Temple and Lehmann bounds for a sum of inverse powers in the s wave

In the continuum in three dimensions, H = −∇² + V(r) (ħ = 1, mass ½), with V(r) = −1/√r − 0.5/r. Bound the lowest level E with ℓ = 0, using N-term polynomials in r times r e^(−0.6r) or in r² times r e^(−0.1r²) as reduced radial functions. Errors are relative to the binding energy.

Bounds are rounded outwards (lower ones down, upper ones up), and Temple's parameter ρ is rounded down. Errors and the gap come from the printed numbers.

Temple's bound, E ≥ ⟨H⟩ − σ²/(ρ − ⟨H⟩) with σ² = ⟨H²⟩ − ⟨H⟩², follows from (H − E)(H − ρ) ≥ 0. It needs a ρ above ⟨H⟩ and no higher than the rest of this sector's spectrum. Interval arithmetic shows V ≥ −0.2253 − 1.61/r. That Coulomb potential, a constant plus −b/r with b = 1.61, adds −b²/(2n + 2)² to that constant for n nodes. It therefore has its second level at −0.2253 − (1.61/4)² ≈ −0.3873, so take ρ = −0.39. For reference, node counting gives −0.67199998 < E < −0.67199997. The tables give the N-term Ritz upper bound, that state's variance and Temple bound, and Lehmann's lower bound. Brackets give errors from the middle of the node count's interval.

For u = r e^(−0.6r), Hu/u = 0.7/r − 1/√r − 0.36. ⟨1/r⟩ = 3/5 = 0.6 and ⟨1/√r⟩ = 3√30 √π/40 ≈ 0.728110, so ⟨H⟩ ≈ −0.668110. The square is 0.49/r² − 1.4/r^(3/2) + 0.496/r + 0.72/√r + 0.1296, so ⟨H²⟩ ≈ 0.35280 − 0.81548 + 0.29760 + 0.52424 + 0.12960 ≈ 0.48876 and σ² ≈ 0.04239. Temple subtracts 0.04239/0.2781 ≈ 0.1524.
With u normalized and ru added, the matrices of 1, H and H² are S ≈ [[1, 2.5], [2.5, 8.33333]], H ≈ [[−0.66811, −1.7169], [−1.7169, −4.67428]] and G ≈ [[0.488756, 0.974055], [0.974055, 3.86372]]. From the unrounded entries, Ritz's equation is λ² + 0.795544λ + 0.0840965 ≈ 0. Lehmann's bound, the best Temple bound in the span, is the root below ρ of det(G − ρH − λ(H − ρS)), here λ² − 2.85671λ − 2.41723 ≈ 0.
N | Ritz | its σ² | its Temple bound | Lehmann
1 | −0.6681 (0.58%) | 0.0424 | −0.821 (22%) | −0.821 (22%)
2 | −0.6700 (0.30%) | 0.0212 | −0.746 (11%) | −0.683 (1.6%)
3 | −0.67174 (0.039%) | 0.00594 | −0.693 (3.1%) | −0.6773 (0.79%)
4 | −0.671955 (0.0067%) | 0.00247 | −0.6808 (1.3%) | −0.6747 (0.40%)
6 | −0.6719929 (0.0011%) | 0.00100 | −0.6756 (0.54%) | −0.6732 (0.18%)
8 | −0.6719977 (0.00034%) | 0.000562 | −0.6740 (0.30%) | −0.67268 (0.10%)
At N = 8 (70 ms), the Ritz state's innermost 1% of probability carries 98% of σ², and its outermost 1% carries under 1%. The node count's ρ = −0.349 would take Lehmann's bound to −0.67251 (0.076%).

For u = r e^(−0.1r²), Hu/u = −0.5/r − 1/√r + 0.6 − 0.04r². ⟨1/r⟩ = 0.4√5/√π ≈ 0.5046265, ⟨1/√r⟩ ≈ 0.6839646 and ⟨r²⟩ = 7.5, so ⟨H⟩ ≈ −0.636278. The square is 0.25/r² + 1/r^(3/2) + 0.4/r − 1.2/√r + 0.36 + 0.04r + 0.08r^(3/2) − 0.048r² + 0.0016r⁴, so ⟨H²⟩ ≈ 0.1000000 + 0.4135341 + 0.2018506 − 0.8207576 + 0.3600000 + 0.1009253 + 0.3419823 − 0.3600000 + 0.1500000 ≈ 0.487535 and σ² ≈ 0.082685. Temple subtracts 0.082685/0.24628 ≈ 0.33574.
Adding r²u gives S ≈ [[1, 7.5], [7.5, 93.75]], H ≈ [[−0.636278, −4.78635], [−4.78635, −40.0819]] and G ≈ [[0.487535, 3.35042], [3.35042, 28.8521]]. From the unrounded entries, Ritz's equation is λ² + 0.745008λ + 0.0691771 ≈ 0. Lehmann's is λ² + 0.548599λ − 0.370782 ≈ 0.
N | Ritz | its σ² | its Temple bound | Lehmann
1 | −0.636 (5.4%) | 0.0827 | −0.973 (45%) | −0.973 (45%)
2 | −0.636 (5.4%) | 0.0822 | −0.971 (44%) | −0.943 (40%)
3 | −0.6593 (1.9%) | 0.06644 | −0.907 (35%) | −0.836 (24%)
4 | −0.660 (1.8%) | 0.0667 | −0.908 (35%) | −0.832 (24%)
6 | −0.6658 (0.92%) | 0.0589 | −0.880 (31%) | −0.795 (18%)
8 | −0.6680 (0.60%) | 0.0533 | −0.860 (28%) | −0.776 (15%)
At N = 8 (80 ms), the Ritz state's innermost 1% of probability carries 77% of σ², and its outermost 1% carries 1%.

With ρ = −0.39, the tables give at best −0.67268 ≤ E ≤ −0.6719977, a gap of 0.10%.